Deep tunnelling of CD₃ in ethyl formate

The CD₃ group of ethyl formate (SMILES CCOC=O), with the dihedrals O–C–O–C near 0° and C–C–O–C near 180°, turns about its C–C bond. In cm⁻¹, on 2π-periodic functions,

H = −3.25 d²/dφ² + V, V = 1181(1 − cos 3φ)/2 + 3(1 − cos 6φ)/2.

V was fitted to MP2/def2-TZVP energies along a relaxed scan, and F = 3.25 comes from the reduced moment of inertia; the rounded numbers define H.

The ground state, of energy E₀, has period 2π/3. The lowest level whose state gains a phase exp(2πi/3) over that angle lies higher by δ. Bound δ without subtracting two energies. All claims are about this model, not about experiment.

Bounds on E₀, δ and the integrals M and R are rounded outwards (lower ones down, upper ones up), but the tabulated q± and ψ± to the nearest. Ratios, percentages and bounds on δ come from the printed numbers.

Put θ = 3φ, let ψ be the ground state, and write M = ∫ψ² dθ and R = ∫ψ⁻² dθ over one period. Write the other state as fψ, with f(θ + 2π) = exp(2πi/3)f(θ). Then δ = min 29.25∫ψ²|f′|²/∫ψ²|f|². Over any period f changes by √3|f|, so by Cauchy–Schwarz 3|f|² ≤ R∫ψ²|f′|², and δ ≥ 87.75/(MR). Since 4·3 < 1181, V rises all the way from θ = 0 to π, and ψ falls. Now try f = 1 + (exp(2πi/3) − 1)t, with t(θ) = R⁻¹∫₀^θ ψ⁻². It has |f|² = 1 − 3t(1 − t), and ψ²t ≤ θ/R up to π, so ∫ψ²|f|² ≥ M − 3π²/R and δ ≤ 87.75/(MR − 3π²).

A rough E₀ is enough. With c = cos θ, exp(3.06c) has local energy 319.6147 − 500.995c + 270.8853c² ≥ 87.9, which is Barta's lower bound. The state cos^12(θ/2) has ⟨c⟩ = 12/13 and energy 29.25·12²/92 + 1181/26 + 3·25/(13·14) ≈ 45.78 + 45.42 + 0.41. So 87.9 ≤ E₀ ≤ 91.7.

Start at the barrier top with ψ = 1, ψ′ = 0, and follow ψ″ = qψ, q = (V − E₀)/29.25, into the well. By Sturm's comparison a larger q makes ψ larger. On 6 steps of 30°, use q₊ = (max V − 87.9)/29.25 or q₋ = (min V − 91.7)/29.25, with values of ψ± at each step's end:

θ | V | q₋ | q₊ | ψ₋ | ψ₊
180° to 150° | 1181.0 to 1102.6 | 34.56 | 37.37 | 10.9 | 12.3
150° to 120° | 1102.6 to 888.0 | 27.22 | 34.69 | 177 | 273
120° to 90° | 888.0 to 593.5 | 17.16 | 27.35 | 1750 | 4490
90° to 60° | 593.5 to 297.5 | 7.036 | 17.29 | 8880 | 44700
60° to 30° | 297.5 to 79.9 | −0.4047 | 7.166 | 20800 | 229000
30° to 0° | 79.9 to 0.0 | −3.135 | −0.2748 | held | 546000

The first entries are cosh(5.879π/6) and cosh(6.113π/6). ψ₋ is held constant from the step on which it would turn down, since the true ψ keeps rising. Integrating exactly, M ≤ 2∫ψ₊² ≤ 1.86×10¹¹ and R ≤ 2∫ψ₋⁻² ≤ 0.341, which already proves δ ≥ 1.38×10⁻⁹ cm⁻¹. The table refines the steps, and its starred rows use 91.481 ≤ E₀ ≤ 91.483, from 13 plane waves and a Schur complement.

steps | M | R | δ | upper/lower | time
6 | [7.30×10⁸, 1.86×10¹¹] | [0.327, 0.341] | [1.38×10⁻⁹, 3.68×10⁻⁷] | 270 | 2 ms
20 | [6.09×10⁹, 3.36×10¹⁰] | [0.3274, 0.3295] | [7.92×10⁻⁹, 4.41×10⁻⁸] | 5.6 | 3 ms
100 | [1.17×10¹⁰, 1.79×10¹⁰] | [0.32765, 0.32847] | [1.49×10⁻⁸, 2.29×10⁻⁸] | 1.54 | 7 ms
500 | [1.34×10¹⁰, 1.58×10¹⁰] | [0.32773, 0.32836] | [1.69×10⁻⁸, 2.00×10⁻⁸] | 1.18 | 40 ms
2500 | [1.37×10¹⁰, 1.54×10¹⁰] | [0.32775, 0.32834] | [1.73×10⁻⁸, 1.96×10⁻⁸] | 1.13 | 200 ms
2500* | [1.383×10¹⁰, 1.402×10¹⁰] | [0.3282923, 0.3283018] | [1.906×10⁻⁸, 1.933×10⁻⁸] | 1.014 | 200 ms
20000* | [1.3915×10¹⁰, 1.3939×10¹⁰] | [0.3282963, 0.3282978] | [1.9175×10⁻⁸, 1.9209×10⁻⁸] | 1.0018 | 1.6 s

At 2500 steps the rough E₀ accounts for 89% of ln(upper/lower). In the end E₀ is known to 0.002 cm⁻¹ and δ to 3.4×10⁻¹¹, or 0.18% of itself; subtraction would need both levels to 13 digits (uncertified, it gives 1.9193×10⁻⁸). Half a tunnelling period of the CD₃ group in ethyl formate is about 0.00087 s. Mathieu's deep-well formula 175.5·√(2/π)·s^(3/4)·exp(−4√s), with s = 1181/29.25 ≈ 40.3761 and the term 3(1 − cos 6φ)/2 ignored, gives 2.05×10⁻⁸, or 1.07 times the lower bound.

Gaps and ratios use the printed bounds unless stated. Intermediate decimals and uncertified values are each rounded from full precision. The final bounds are the row with 20000 steps, and the worked staircase is the first row.